Weighted clusters for the spin-1/2 ring-exchange model on the frustrated bilayer square lattice, J = (1, 1, 1), K = 0.05

Spins 1/2 sit on the infinite frustrated bilayer square lattice. Its 2D cell has two sites (A1, A2), and A1(1,0) is A1 shifted by (1,0) cells. Each cell's nine bonds form three symmetry classes:
class 1, J₁ = 1: A1–A1(1,0), A1–A1(0,1), A2–A2(1,0), A2–A2(0,1) (in a layer, making separate nets)
class 2, J₂ = 1: A1–A2 (rungs, making dimers)
class 3, J₃ = 1: A1–A2(1,0), A1–A2(−1,0), A1–A2(0,1), A1–A2(0,−1) (diagonals between the layers, making separate nets)
H = Σ J Sᵢ·Sⱼ + K Σ R counts each bond once, with K = 0.05 and ħ = 1. Each cell has a term R on the rings A1–A1(0,1)–A2(−1,1)–A2(−1,0), A1–A1(0,1)–A2(1,1)–A2(1,0), A1–A1(1,0)–A2(1,−1)–A2(0,−1) and A1–A1(1,0)–A2(1,1)–A2(0,1). It is the cyclic permutation of the four spins plus its inverse. Bound the ground-state energy per site, e.

Bounds are rounded outwards (lower ones down, upper ones up). Gaps and percentages come from the printed numbers.

Let c₁, c₂, c₃ be the means of ⟨S·S⟩ over each class and r that of ⟨R⟩ over the rings. Then e = 2c₁ + 0.5 c₂ + 2c₃ + 0.1 r. One bond has S·S = −3/4, 1/4 at total spin 0, 1, with levels −0.75, 0.25. R lies between −2 and 2. Term by term, e ≥ −(9/2) × 0.75 − 2 × 0.1 = −3.5750.

Any state bounds e from above. These repeat a unit along the given cell vectors, perhaps with commuting or disjoint gates on top, so that interval arithmetic can evaluate them on the infinite lattice.
optimized unit | repeated by | e ≤
four unentangled spins | (1,1) (1,−1) | −0.875 + 10⁻⁶
one 16-site cluster | (2,−2) (1,3) | −0.9674
one 16-site cluster joined by four 4-site gates | (2,2) (2,−2) | −1.0065

For Anderson's cluster bound, spread one cell's total couplings, 4 for c₁, 1 for c₂, 4 for c₃ and 0.2 for r, over the matching terms in a cluster, to make an operator W. Averaged over its symmetry copies, ⟨W⟩ = 2e in the ground state, so e ≥ λ/2 for its lowest eigenvalue λ. The weights can be tuned, and other terms added with weights that cancel over equivalent places, since neither changes that average. These are six of 43 clusters tried with tuned weights, each the best trade-off of bound and simplicity in its size range, except IV, picked as a weaker contrast:
I, a square with two of its 20 neighbours: A1, A1(1,0), A1(1,1), A2(0,1), A2, A2(1,1)
II, a class-1 square with five of its 20 neighbours: A1, A1(1,0), A1(1,1), A1(0,1), A2(0,1), A2, A2(1,1), A1(−1,1), A1(0,2)
III, a square with seven of its 20 neighbours: A1, A1(1,0), A1(1,1), A2(0,1), A1(0,1), A2, A2(1,1), A1(−1,1), A1(0,2), A2(−1,1), A2(0,2)
IV, a tetrahedron with eight of its twelve neighbours: A1, A2, A1(1,0), A2(1,0), A1(0,1), A1(0,−1), A2(0,1), A2(0,−1), A1(1,1), A1(1,−1), A2(1,1), A2(1,−1)
V, A1 with eight of its nine neighbours and four further sites: A1, A1(1,0), A1(−1,0), A1(0,1), A1(0,−1), A2(1,0), A2(−1,0), A2(0,1), A2(0,−1), A2(1,1), A2(1,−1), A2(−1,1), A2(−1,−1)
VI, a class-1 square with eleven of its 20 neighbours and one further site: A1, A1(1,0), A1(1,1), A1(0,1), A2(0,1), A2, A2(1,1), A1(−1,0), A1(1,2), A1(−1,1), A1(0,2), A2(−1,0), A2(1,2), A2(−1,1), A2(0,2), A1(−1,2)

The table has certified lower bounds on e, with the number of free weights in brackets. The gap is from a row's best bound to the best trial state's energy, relative to 1.0315, that state's depth below the infinite-temperature energy 0.025.
cluster | sites | bonds by class | equal weights | tuned weights | added pair terms | added four-site terms | gap | seconds
I | 6 | 4+2+4 | −1.3612 | none free | −1.3609 (1) | none free | 34% | <0.1
II | 9 | 8+3+8 | −1.2364 | −1.2144 (7) | −1.2091 (13) | −1.2046 (93) | 19% | 1
III | 11 | 10+5+10 | −1.1619 | −1.1288 (10) | −1.1276 (22) | not run | 12% | 0.7
IV | 12 | 14+6+14 | −1.2489 | −1.2001 (6) | none free | −1.1979 (46) | 19% | 2
V | 13 | 12+4+12 | −1.2303 | −1.1211 (2) | −1.1209 (6) | −1.1205 (42) | 11% | 11
VI | 16 | 20+7+20 | −1.2017 | −1.1208 (12) | −1.1203 (31) | not run | 11% | 37
On VI, tuned weights close 41% of the gap from −1.2017 and added pair terms 0.26%. The 11 sites of III beat the 12 of IV by 0.0703.

Number the sites of V from 1 to 13. Each row's terms share its weight evenly.
for | terms | equal weight | mean in a ground state of that W | tuned weight
c₁ | 1–2, 1–3, 1–4, 1–5 | 4/3 | −0.298 | 3.9
c₁ | 6–10, 6–11, 7–12, 7–13, 8–10, 8–12, 9–11, 9–13 | 8/3 | −0.361 | 0.1
c₂ | 2–6, 3–7, 4–8, 5–9 | 1 | 0.246 | 1
c₃ | 1–6, 1–7, 1–8, 1–9 | 4/3 | −0.298 | 3.9
c₃ | 2–10, 2–11, 3–12, 3–13, 4–10, 4–12, 5–11, 5–13 | 8/3 | −0.361 | 0.1
r | 1–2–10–8, 1–2–11–9, 1–4–10–6, 1–4–12–7, 3–1–8–12, 3–1–9–13, 5–1–6–11, 5–1–7–13 | 0.2 | 0.065 | 0.2
Equal weights let c₃ be −0.361 on 2–10 but −0.298 on the equivalent 1–6. Tuning gives these two terms the weights 0.013 and 0.98, and both means become −0.312 in a mixture of the tuned W's lowest states. For total Sᶻ = 1/2, 3/2, 5/2, 7/2, 9/2, W's lowest levels are −2.2422, −2.2422, −2.2352, −2.2253, −2.2117, and no other sector goes below the least of them. With these rounded weights, interval Cholesky factorization proves W ≥ −2.2422, so e ≥ −1.1211.

The best lower bound is the table's entry for VI with added pair terms, whose certificate isn't printed. So −1.1203 ≤ e ≤ −1.0065, which is 0.1315 to 0.2453 below the unentangled state's −0.875. Diagonalizing 20 sites with periods (3,−1) (1,3) gives an uncertified −1.0979.
uncertified mean | optimum of cluster VI | best trial state | difference × coefficient in e
c₁ | −0.3117 | −0.2835 | 0.0564
c₂ | 0.2485 | 0.2496 | 0.0006
c₃ | −0.3117 | −0.2835 | 0.0564
r | 0.0228 | 0.0262 | 0.0003
The last column adds up to 0.1137, which differs from cluster VI's gap of 0.1138 owing to rounding.

Retuning cluster V, without added terms, at other values of K gives these bounds, beside its uncertified means:
K | e ≥ | c₁ | c₂ | c₃ | r
−0.55 | −1.8208 | −0.09 | −0.26 | −0.09 | 1.21
−0.35 | −1.3898 | −0.18 | −0.09 | −0.18 | 0.89
−0.15 | −1.1752 | −0.30 | 0.24 | −0.30 | 0.26
0.25 | −1.2222 | −0.20 | −0.12 | −0.20 | −0.72
0.45 | −1.5567 | −0.16 | −0.25 | −0.16 | −0.87
0.85 | −2.3154 | −0.14 | −0.22 | −0.14 | −0.98
Used as a trial state at another K, the original ground state has energy e + (2r)(K − 0.05), which can't be below that row's bound. Since e ≤ −1.0065, K = 0.25 gives r ≥ (−1.2222 + 1.0065)/0.4 ≥ −0.540 and K = −0.15 gives r ≤ (−1.1752 + 1.0065)/(−0.4) ≤ 0.422.